Hydrogen at the focus of a hard spheroid

Let r₁ and r₂ be the distances from z = −3 and z = 3 on the axis. An electron is kept to r₁ + r₂ < 7.5, with ψ = 0 on the boundary and H = −½∇² − 1/r₂, in atomic units. Enclose E, the lowest level with L_z = 0, in the 3D continuum.

Bounds are rounded outwards (lower ones down, upper ones up), as are the least and greatest ratios before they are added. Gaps come from the printed numbers.

Removing the wall gives E ≥ −1/2. The ball of radius 0.75 about the nucleus fits inside, so a local-energy bound in it gives E ≤ 5.404. The ball of radius 6.75 contains the cavity, so a local-energy bound in it gives E ≥ −0.4998.

With ξ, η = (r₁ ± r₂)/6 and ψ = f(ξ)g(η), 2r₁r₂(H − ε)ψ/ψ = α(ξ) + β(η), where
  αf = (1 − ξ²)f″ − 2ξf′ − (18εξ² + 6ξ)f,
  βg = (η² − 1)g″ + 2ηg′ + (18εη² − 6η)g.
For positive f and g that vanish at the wall, min α + min β ≥ 0 proves E ≥ ε, and max α + max β ≤ 0 proves E ≤ ε, since (H − ε)ψ/ψ then has one sign (Barta). Put ξ = 1 + 0.25t in f and η = 1 − 2t in g, with derivatives in t from now on. When a quotient's numerator and denominator are expanded in t^j(1 − t)^(n − j), it is a weighted mean of the ratios of their coefficients.

At ε = 0.1:
  αf = −(8t + t²)f″ − (8 + 2t)f′ − (7.8 + 2.4t + 0.1125t²)f, and a finite α needs f″(1) = −(10/9)f′(1),
  f = (1 − t)(15 − 7t + t²) = 15 − 22t + 8t² − t³,
  α = (59 − 17.4t − 4.6875t² − 1.6125t³ − 0.1125t⁴)/(15 − 7t + t²),
  with ratios 59/15 ≈ 3.933, 218.6/53 ≈ 4.125, 297.1125/70 ≈ 4.244, 172.8125/41 ≈ 4.215, 35.1875/9 ≈ 3.910.
  βg = −(t − t²)g″ − (1 − 2t)g′ − (4.2 − 4.8t − 7.2t²)g,
  g = 8 − 7t,
  β = (−26.6 + 53.8t + 24t² − 50.4t³)/(8 − 7t),
  with ratios −26.6/8 ≈ −3.325, −26/17 ≈ −1.529, 51.8/10 ≈ 5.180, 0.8/1 ≈ 0.800.
Since 3.90 − 3.33 > 0, E ≥ 0.1.

At ε = 0.4:
  αf = −(8t + t²)f″ − (8 + 2t)f′ − (13.2 + 5.1t + 0.45t²)f,
  f = (1 − t)(73 − 31t + 3t²) = 73 − 104t + 34t² − 3t³,
  α = (−131.6 − 11.1t + 49.65t² − 1.35t³ − 1.35t⁴)/(73 − 31t + 3t²),
  with ratios −131.6/73 ≈ −1.803, −537.5/261 ≈ −2.059, −773.25/348 ≈ −2.222, −461.75/205 ≈ −2.252, −95.75/45 ≈ −2.128.
  βg = −(t − t²)g″ − (1 − 2t)g′ + (1.2 − 16.8t + 28.8t²)g,
  g = 23 + 5t − 59t² + 8t³ + 43t⁴ − 19t⁵,
  β = (22.6 − 134.4t + 81.6t² + 552.8t³ − 447t⁴ − 1084.8t⁵ + 1557.6t⁶ − 547.2t⁷)/(23 + 5t − 59t² + 8t³ + 43t⁴ − 19t⁵),
  with ratios 22.6/23 ≈ 0.983, 23.8/166 ≈ 0.143, −250.2/454 ≈ −0.551, −264.2/593 ≈ −0.446, 683.2/390 ≈ 1.752, 165.6/126 ≈ 1.314, 18/19 ≈ 0.947, 1.2/1 ≈ 1.200.
Since −1.80 + 1.76 < 0, E ≤ 0.4.

Polynomials fitted to flatten α and β do better, and are checked exactly. Numerical solutions guide the fits and each ε. The ranges are taken at ε ≈ E, and gaps are relative to the rise 0.772 above the free level.
degree | range of α | range of β | lower | upper | relative gap | seconds
2 | 5.1 | 1.9 | 0.14 | 0.83 | 0.89 | 0.1
3 | 0.043 | 1.2 | 0.22 | 0.37 | 0.19 | 0.2
4 | 0.012 | 0.10 | 0.267 | 0.278 | 0.014 | 0.2
6 | 6.4e-6 | 0.0035 | 0.27196 | 0.27226 | 3.9e-4 | 0.2
8 | 1.7e-9 | 1.3e-4 | 0.272104 | 0.272115 | 1.4e-5 | 0.2
11 | 1.3e-14 | 3.1e-7 | 0.272109302 | 0.272109329 | 3.5e-8 | 0.2
α and β approach the separation constants 0.5977 and −0.5977 (uncertified).

Varying the wall's ξ:
wall's ξ | lower | upper
1.175 | 0.65561 | 0.65562
1.25 | 0.27210 | 0.27211
1.35 | −0.04319 | −0.04318
1.45 | −0.22961 | −0.22960